Anticommuting sets for an Ising model with Dzyaloshinskii–Moriya terms on an infinite chain of period three

Each site has a spin ½ with Pauli matrices X, Y, Z, and a string is a product of these. H is the sum of h over all shifts of the site numbers by multiples of 3. Enclose the ground-state energy per cell, e₀, for
  (a) h = −Z₁Z₂ + 2Z₂Z₃ − Z₃Z₄ + X₁Z₂ − Z₁X₂ + X₂Z₃ − Z₂X₃ + X₃Z₄ − Z₃X₄
  (b) h = 2Z₁Z₂ + Z₂Z₃ + 3Z₃Z₄ + 2X₁Z₂ − 2Z₁X₂ + 2X₂Z₃ − 2Z₂X₃ + X₃Z₄ − Z₃X₄
  (c) h = Z₁Z₂ + Z₂Z₃ + Z₃Z₄ + 2X₁Z₂ − 2Z₁X₂ + 2X₂Z₃ − 2Z₂X₃ + 2X₃Z₄ − 2Z₃X₄

Bounds are rounded outwards (lower ones down, upper ones up). Percentages come from the rounded numbers as printed.

(a) Giving each term its own lowest eigenvalue, e₀ ≥ −10. After averaging the state over shifts, a string and its shifts have the same mean. These terms anticommute:
  Z₁Z₂ with X₁Z₂, Z₁X₂, X₂Z₃
  Z₂Z₃ with Z₁X₂, X₂Z₃, Z₂X₃, X₃Z₄
  Z₃Z₄ with Z₂X₃, X₃Z₄, Z₃X₄, X₄Z₅
  X₁Z₂ with X₂Z₃
  Z₁X₂ with Z₂X₃
  X₂Z₃ with X₃Z₄
  Z₂X₃ with Z₃X₄
  X₃Z₄ with X₄Z₅
  Z₃X₄ with Z₄Z₅, Z₄X₅
A sum Σ aP of mutually anticommuting strings squares to Σ a², so it is at least −√(Σ a²). Splitting the terms into such groups,
  X₁Z₂ − Z₁Z₂ ≥ −√(1 + 1) = −√2
  −Z₂X₃ − Z₃X₄ − Z₃Z₄ ≥ −√(1 + 1 + 1) = −√3
  X₂Z₃ + 2Z₂Z₃ + X₃Z₄ ≥ −√(1 + 4 + 1) = −√6
  −Z₁X₂ ≥ −1
and e₀ ≥ −1 − √2 − √3 − √6 ≥ −6.5958.

Putting a = ⟨P⟩ gives Σ⟨P⟩² ≤ 1 on any such set. These inequalities can be added with weights, even where the sets overlap. The weighted sets
  3 × {Z₁Z₂, X₁Z₂, X₂Z₃}
  5 × {Z₂Z₃, Z₁X₂, Z₂X₃}
  5 × {Z₂Z₃, X₂Z₃, X₃Z₄}
  3 × {Z₃Z₄, Z₂X₃, Z₃X₄}
  3 × {Z₃Z₄, X₃Z₄, X₄Z₅}
  3 × {Z₃X₄, Z₄Z₅, Z₄X₅}
add up to 6⟨Z₁Z₂⟩² + 10⟨Z₂Z₃⟩² + 6⟨Z₃Z₄⟩² + 6⟨X₁Z₂⟩² + 8⟨Z₁X₂⟩² + 8⟨X₂Z₃⟩² + 8⟨Z₂X₃⟩² + 8⟨X₃Z₄⟩² + 6⟨Z₃X₄⟩² ≤ 22. By Cauchy–Schwarz, with each squared coupling divided by its coefficient in that sum,
  ⟨h⟩² ≤ 22·(1/6 + 4/10 + 1/6 + 1/6 + 1/8 + 1/8 + 1/8 + 1/8 + 1/6) = 517/15,
so e₀ ≥ −5.8709.

For an upper bound, start from the uniform mixture with Z₁Z₂ = Z₃Z₄ = 1, Z₂Z₃ = −1, repeated every three sites. With c = cos θ and s = sin θ, U = exp(iθG/2) has U†PU = cP + i·sPG if P anticommutes with G. Apply U, with all its repeats, in turn for
  G = Y₂, c₁ = 4/5, s₁ = −3/5
  G = Y₃, c₂ = 15/17, s₂ = 8/17
Only products of the fixed strings have nonzero means in the starting state, so ⟨Z₁Z₂⟩ = c₁ = 4/5, ⟨Z₂Z₃⟩ = −c₁c₂ = −12/17, ⟨Z₃Z₄⟩ = c₂ = 15/17, ⟨X₁Z₂⟩ = ⟨Z₃X₄⟩ = 0, ⟨Z₁X₂⟩ = −s₁ = 3/5, ⟨X₂Z₃⟩ = s₁c₂ = −9/17, ⟨Z₂X₃⟩ = c₁s₂ = 32/85, ⟨X₃Z₄⟩ = −s₂ = −8/17. This gives ⟨h⟩ = −4/5 + 2·(−12/17) − 15/17 − 3/5 − 9/17 − 32/85 − 8/17 = −431/85 ≤ −5.0705.

Hence −5.8709 ≤ e₀ ≤ −5.0705, a gap of 16% of the trial energy's depth below the spectrum's mean (at 0). A ring of 12 sites gives −5.193 (uncertified).

(b) Term by term, e₀ ≥ −16. Grouping the terms,
  −2Z₁X₂ + Z₂Z₃ ≥ −√(4 + 1) = −√5
  2X₁Z₂ + 2Z₁Z₂ + 2X₂Z₃ ≥ −√(4 + 4 + 4) = −2√3
  −2Z₂X₃ − Z₃X₄ + 3Z₃Z₄ ≥ −√(4 + 1 + 9) = −√14
  X₃Z₄ ≥ −1
and e₀ ≥ −1 − 2√3 − √5 − √14 ≥ −10.4419.

The weighted sets
  4 × {Z₁Z₂, X₁Z₂, X₂Z₃}
  3 × {Z₂Z₃, Z₁X₂, Z₂X₃}
  3 × {Z₃Z₄, Z₂X₃, Z₃X₄}
  3 × {Z₃Z₄, X₃Z₄, X₄Z₅}
  1 × {Z₃X₄, Z₄Z₅, Z₄X₅}
add up to 5⟨Z₁Z₂⟩² + 3⟨Z₂Z₃⟩² + 6⟨Z₃Z₄⟩² + 7⟨X₁Z₂⟩² + 4⟨Z₁X₂⟩² + 4⟨X₂Z₃⟩² + 6⟨Z₂X₃⟩² + 3⟨X₃Z₄⟩² + 4⟨Z₃X₄⟩² ≤ 14. By Cauchy–Schwarz,
  ⟨h⟩² ≤ 14·(4/5 + 1/3 + 9/6 + 4/7 + 4/4 + 4/4 + 4/6 + 1/3 + 1/4) = 2711/30,
so e₀ ≥ −9.5062.

For an upper bound, take the state (unnormalized, with Z = 1 on ↑), repeated every three sites:
  |↑↑↑⟩ + 2|↑↓↑⟩ − 7|↓↑↑⟩ − 3|↓↑↓⟩ + 5|↓↓↑⟩ on sites 1, 2 and 3, with ⟨X₁⟩ = 3/44, ⟨Z₁⟩ = −39/44, ⟨X₃⟩ = ⟨Z₂X₃⟩ = 21/44, ⟨Z₃⟩ = 35/44, ⟨X₁Z₂⟩ = −17/44, ⟨Z₁X₂⟩ = 37/44, ⟨Z₁Z₂⟩ = −9/22, ⟨X₂Z₃⟩ = −3/4, ⟨Z₂Z₃⟩ = 3/22
A term's mean is the product of its parts' means in the blocks. This gives ⟨h⟩ = 2·(−9/22) + 3/22 + 3·(35/44)·(−39/44) + 2·(−17/44) − 2·(37/44) + 2·(−3/4) − 2·(21/44) + (21/44)·(−39/44) − (35/44)·(3/44) ≤ −8.1833.

Hence −9.5062 ≤ e₀ ≤ −8.1833, a gap of 16% of the trial energy's depth below the spectrum's mean (at 0). A ring of 12 sites gives −8.340.

(c) Term by term, e₀ ≥ −15. Grouping the terms,
  2X₁Z₂ + Z₁Z₂ + 2X₂Z₃ ≥ −√(4 + 1 + 4) = −3
  −2Z₂X₃ − 2Z₃X₄ + Z₃Z₄ ≥ −√(4 + 4 + 1) = −3
  Z₂Z₃ + 2X₃Z₄ ≥ −√(1 + 4) = −√5
  −2Z₁X₂ ≥ −2
and e₀ ≥ −8 − √5 ≥ −10.2361.

The weighted sets
  1 × {Z₁Z₂, X₁Z₂, X₂Z₃}
  1 × {Z₂Z₃, Z₁X₂, Z₂X₃}
  1 × {Z₂Z₃, X₂Z₃, X₃Z₄}
  1 × {Z₃Z₄, Z₂X₃, Z₃X₄}
  1 × {Z₃Z₄, X₃Z₄, X₄Z₅}
  1 × {Z₃X₄, Z₄Z₅, Z₄X₅}
add up to 2⟨Z₁Z₂⟩² + 2⟨Z₂Z₃⟩² + 2⟨Z₃Z₄⟩² + 2⟨X₁Z₂⟩² + 2⟨Z₁X₂⟩² + 2⟨X₂Z₃⟩² + 2⟨Z₂X₃⟩² + 2⟨X₃Z₄⟩² + 2⟨Z₃X₄⟩² ≤ 6. By Cauchy–Schwarz,
  ⟨h⟩² ≤ 6·(1/2 + 1/2 + 1/2 + 4/2 + 4/2 + 4/2 + 4/2 + 4/2 + 4/2) = 81,
so e₀ ≥ −9.

For an upper bound, take the state, repeated every three sites:
  2|↑↑↓⟩ − |↑↓↑⟩ + 2|↑↓↓⟩ − |↓↑↓⟩ on sites 3, 4 and 5, with ⟨X₃⟩ = ⟨X₅⟩ = ⟨X₃Z₄⟩ = −2/5, ⟨Z₃⟩ = ⟨Z₃X₄⟩ = 4/5, ⟨Z₅⟩ = ⟨X₄Z₅⟩ = −4/5, ⟨Z₃Z₄⟩ = ⟨Z₄Z₅⟩ = −1/5, ⟨Z₄X₅⟩ = 2/5
This gives ⟨h⟩ = −1/5 + (−4/5)·(4/5) − 1/5 + 2·(−4/5) − 2·(2/5) + 2·(−2/5)·(4/5) − 2·(−4/5)·(−2/5) + 2·(−2/5) − 2·(4/5) = −7.12.

Hence −9 ≤ e₀ ≤ −7.12, a gap of 26% of the trial energy's depth below the spectrum's mean (at 0). A ring of 12 sites gives −7.727.